Extinction rate of an epidemic with temporary immunity

Each site of an infinite chain is empty (0) or holds a particle (infected, I, or recovered and immune, R). Strings of adjacent sites change as follows:
I → R at rate 1
R → 0 at rate 1.5
I0 → II and 0I → II at rate 0.5 each
I → 0 at rate 0.25
Bound the gap α above the empty state: the supremum of the rates at which the mean particle number decays exponentially from every finite start.

Bounds are rounded outwards (lower ones down, upper ones up). Percentages come from the printed bounds.

Let [w] count the occurrences of a pattern w, with * for any site, and let a prime denote the expected rate of change. Empty sites can be eliminated, as in [I0] = [I] − [II] − [IR]. Then
[I]′ = −0.25[I] − [II] − 0.5[IR] − 0.5[RI]
[R]′ = [I] − 1.5[R]
[II]′ = [I] − 3.5[II] − 0.5[IR] − 0.5[RI] + [I*I] − [III] − [IRI]
[IR]′ = [II] − 2.75[IR] + 0.5[I*R] − 0.5[IIR] − 0.5[IRR]
[RI]′ = [II] − 2.75[RI] + 0.5[R*I] − 0.5[RII] − 0.5[RRI]

Lower bounds. These equations need not close. It is enough to find a combination F, at least a multiple of the particle number, with F′ ≤ −γF in every finite configuration; then α ≥ γ.
- F = 100[I] + [R] has F′ = −24[I] − 1.5[R] − 100[II] − 50[IR] − 50[RI]. On the configurations I, R, II, IR, RI, RR, −F′/F is 0.24, 1.50, 0.74, 0.75, 0.75, 1.50. In general −F′ − 0.24F = 1.26[R] + 100[II] + 50[IR] + 50[RI] ≥ 0, so α ≥ 0.24.
- F = 100[I] + [R] − 45[II] − 13[IR] − 14[RI] = 55[I] + [R] + 14[0I] + 31[I0] + 18[IR] has F′ = −69[I] − 1.5[R] + 30.5[II] + 8.25[IR] + 11[RI] − 45[I*I] − 6.5[I*R] + 45[III] + 6.5[IIR] + 45[IRI] + 6.5[IRR] − 7[R*I] + 7[RII] + 7[RRI]. On the configurations I, R, II, IR, RI, RR, −F′/F is 0.69, 1.50, 0.69, 0.71, 0.68, 1.50. In general −F′ − 0.68F = 0.34[R] + [0I] + 1.1[II] + 0.59[IR] + 0.48[R0] + 0.48[RR] + 45[I0I] + 6.5[I0R] + 7[R0I] ≥ 0, so α ≥ 0.68.

Upper bounds. Ending the process once its particles span more than 2 sites only speeds the decay. The shapes I, R, II, IR, RI, RR then have the generator G = [[−2.25,1,1,0,0,0], [0,−1.5,0,0,0,0], [0.5,0,−3.5,1,1,0], [1.5,0.25,0,−3.25,0,1], [1.5,0.25,0,0,−3.25,1], [0,3,0,0,0,−3]]. The vector f = (18, 0, 17, 14, 14, 0) has −Gf = (23.5, 0, 22.5, 18.5, 18.5, 0) ≤ 1.33f, so α ≤ 1.33. Widths 1, 2, 3, 5, 7 with f optimized give 1.50, 1.32, 0.963, 0.767, 0.729 (the last in 2 s).

An F with F′ ≥ −γF likewise gives α ≤ γ. Linear programs over the patterns up to each length, verified in integers, give:
length | α ≥ | α ≤ | seconds
1 | 0.248 | 1.25 | 0.2
2 | 0.701 | 0.911 | 0.2
3 | 0.715 | 0.797 | 0.3
4 | 0.716 | 0.752 | 0.7
5 | 0.716 | 0.734 | 7

So 0.716 ≤ α ≤ 0.729, a width of 1.8% of the upper bound. Counts of single sites reach 34% of the upper bound.